⁶⁷Ga in the p3/2–f5/2–p1/2 shell model with pairing and quadrupole forces

⁶⁷Ga is modelled as three protons and eight neutrons outside an inert ⁵⁶Ni core, in the finite basis of the orbits 1p3/2, 0f5/2 and 1p1/2 at ε = 0, 0.8 and 1.1 MeV. They interact only through isovector pairing of time-reversed states, with G = 0.3 MeV (so that a J = 0 pair in one orbit gains (j + ½)G), and the force −0.1 MeV·(r₁r₂/b²)² P₂(cos θ₁₂) between distinct nucleons, for oscillator orbitals of length b. Bound the ground-state energy E, the lowest of 13,029 levels.

Bounds are rounded outwards (lower ones down, upper ones up). Gaps come from the printed numbers, and each set of other percentages is rounded to sum to 100%, counting any unlisted rest.

Diagonal elements of the interaction V, in MeV:
p3/2–p3/2, J = 0…3: −1.00, −0.08, 0.24, −0.08
p3/2–f5/2, J = 1…4: −0.35, 0.10, 0.20, −0.15 (T = 0) and −0.30, −0.01, 0.31, −0.08 (T = 1)
p3/2–p1/2, J = 1, 2: −0.41, −0.08 (T = 0) and 0.41, 0.08 (T = 1)
f5/2–f5/2, J = 0…5: −1.36, −0.30, −0.05, 0.19, 0.23, −0.17
f5/2–p1/2, J = 2, 3: 0.06, −0.28 (T = 0) and −0.06, 0.28 (T = 1)
p1/2–p1/2, J = 0, 1: −0.30, 0
Between J = 0 pairs in p3/2, f5/2, p1/2, V ≈ [−1.00, −0.83, −1.00; −0.83, −1.36, −1.00; −1.00, −1.00, −0.30].

Average over all determinants of protons (p3/2)³, neutrons (p3/2)⁴ (f5/2)⁴. Pair counts times means of the unrounded V, isospin 0 then 1, are 7.5·(−0.081) + 13.5·0.035 for p3/2–p3/2, 6·(−0.020) + 22·0.020 for p3/2–f5/2 and 6·0.033 for f5/2–f5/2. With Σε = 3.2, this centroid gives E ≤ 3.59.

H is the sum over 55 pairs of V + (ε₁ + ε₂)/10, whose lowest eigenvalues, with their (J, T), are at least −2.705 (0, 1), −0.917 (1, 0), −0.754 (1, 0) and −0.643 (2, 0). So E ≥ 55·(−2.705) ≥ −148.78. By Sasaki's bound one pair state holds at most (11 − 1)/2 = 5 pairs, so filling the multiplets gives E ≥ 15·(−2.705) + 15·(−0.917) + 15·(−0.754) + 10·(−0.643) ≥ −72.07.

Minimizing ⟨H⟩ over two-body density matrices that obey necessary conditions gives a lower bound. Coupled to good angular momentum, the matrix has 63 entries, with ⟨T²⟩ ≥ 35/4. D, Q and G require ⟨O†O⟩ ≥ 0 for O = aa, a†a† and a†a, and T1 and T2 require ⟨O†O + OO†⟩ ≥ 0 for a†a†a† and a†a†a, in blocks labelled by the rank and isospin of O. Where a row's optimum clearly violates a block not yet imposed, one is named. The last row gives up isospin averaging, to fix exactly Z = 3 valence protons.
conditions | blocks, largest size | E ≥ | gap | violated eigenvalue | time
D | 10, 5 | −148.74 | 2721% | G(1, 0): −5.6 | 20 ms
DQ | 20, 5 | −148.19 | 2711% | G(1, 0): −4.5 | 50 ms
DG | 22, 8 | −12.17 | 192% | T1(1/2, 1/2): −0.32 | 70 ms
DQG | 32, 8 | −12.17 | 192% | T1(1/2, 1/2): −0.32 | 80 ms
+T1 | 45, 22 | −7.69 | 109% | T2(5/2, 1/2): −0.12 | 0.2 s
+T2 | 60, 66 | −5.12 | 61% | – | 0.8 s
+sharp Z | 64, 130 | −3.98 | 40% | – | 14 s
From above, Hartree–Fock (0.2 s) gives 0.58 and diagonalization (13,029 states, 0.9 s) gives −1.81. So −3.98 ≤ E ≤ −1.81 MeV, with the lower bound from the +sharp Z row, whose own certificate isn't printed. Gaps to that upper bound are shares of 5.40 MeV, the trial state's gain below the centroid.

In the trial state, the DQG certificate's squares make up its gap of 10.36 MeV (G 64%, D 36%). Of its 12 G blocks, these matter most. Listed, from unrounded values, are the lowest eigenvalue at the DQ optimum, the MeV lost if the block is dropped, its squares' value in the trial state, and the main transitions in its leading square (where that is well determined).
block | eigenvalue | loss | value | transitions
(1, 0) | −4.50 | 7.4 | 1.17 | 44% f5/2→f5/2, 28% f5/2→p3/2, 28% p3/2→p3/2
(3, 0) | −4.50 | 2.3 | 1.10 | 37% f5/2→f5/2, 21% p1/2→f5/2, 15% p3/2→f5/2
(2, 0) | −4.50 | 1.5 | 1.64 | 36% f5/2→p3/2, 26% f5/2→f5/2, 19% p1/2→f5/2
(1, 1) | −1.17 | 0.71 | 1.45 | 43% p1/2→p1/2, 23% f5/2→p3/2, 16% f5/2→f5/2
(5, 0) | −3.75 | 0.64 | 0.52 | 100% f5/2→f5/2
(0, 0) | 4.58 | 0.47 | 0.29 | –
(4, 0) | −4.11 | 0.36 | 0.28 | 64% f5/2→p3/2, 36% p3/2→f5/2
(2, 1) | −1.17 | 0.0052 | 0.18 | 26% p1/2→p3/2, 20% p1/2→f5/2, 19% f5/2→p3/2

The orbits' occupations (uncertified), and the number of pairs in the fullest J = 0 isotriplet, with I the total spin:
optimum | p3/2 | f5/2 | p1/2 | pairs | ⟨I²⟩
DQ | 4.00 | 5.00 | 2.00 | 55.00 | −542.3
DQG | 3.90 | 5.67 | 1.44 | 3.61 | 0.0
+T1 | 4.82 | 5.28 | 0.89 | 3.44 | 0.0
+T2 | 4.98 | 5.26 | 0.75 | 2.81 | 1.6
Hartree–Fock | 5.20 | 4.86 | 0.94 | 1.50 | 18.7
diagonalization | 4.90 | 5.08 | 1.02 | 2.41 | 8.8

Neighbouring nuclei, with the same H, have these two lower bounds and upper bound:
nucleus | DQG | +T2, proton number fixed exactly | E ≤
⁶⁵Ga | −12.48 | −6.84 | −4.88
⁶⁶Ga | −12.77 | −5.66 | −2.60
⁶⁷Ga | −12.17 | −3.98 | −1.81
⁶⁸Ga | −10.60 | −1.73 | 1.25
⁶⁹Ga | −6.32 | 1.01 | 2.74
Removing a neutron from ⁶⁷Ga changes E by −3.85 to 1.38 MeV. E(⁶⁶Ga) + E(⁶⁸Ga) − 2E(⁶⁷Ga) is between −3.77 and 6.61, which leaves its sign open.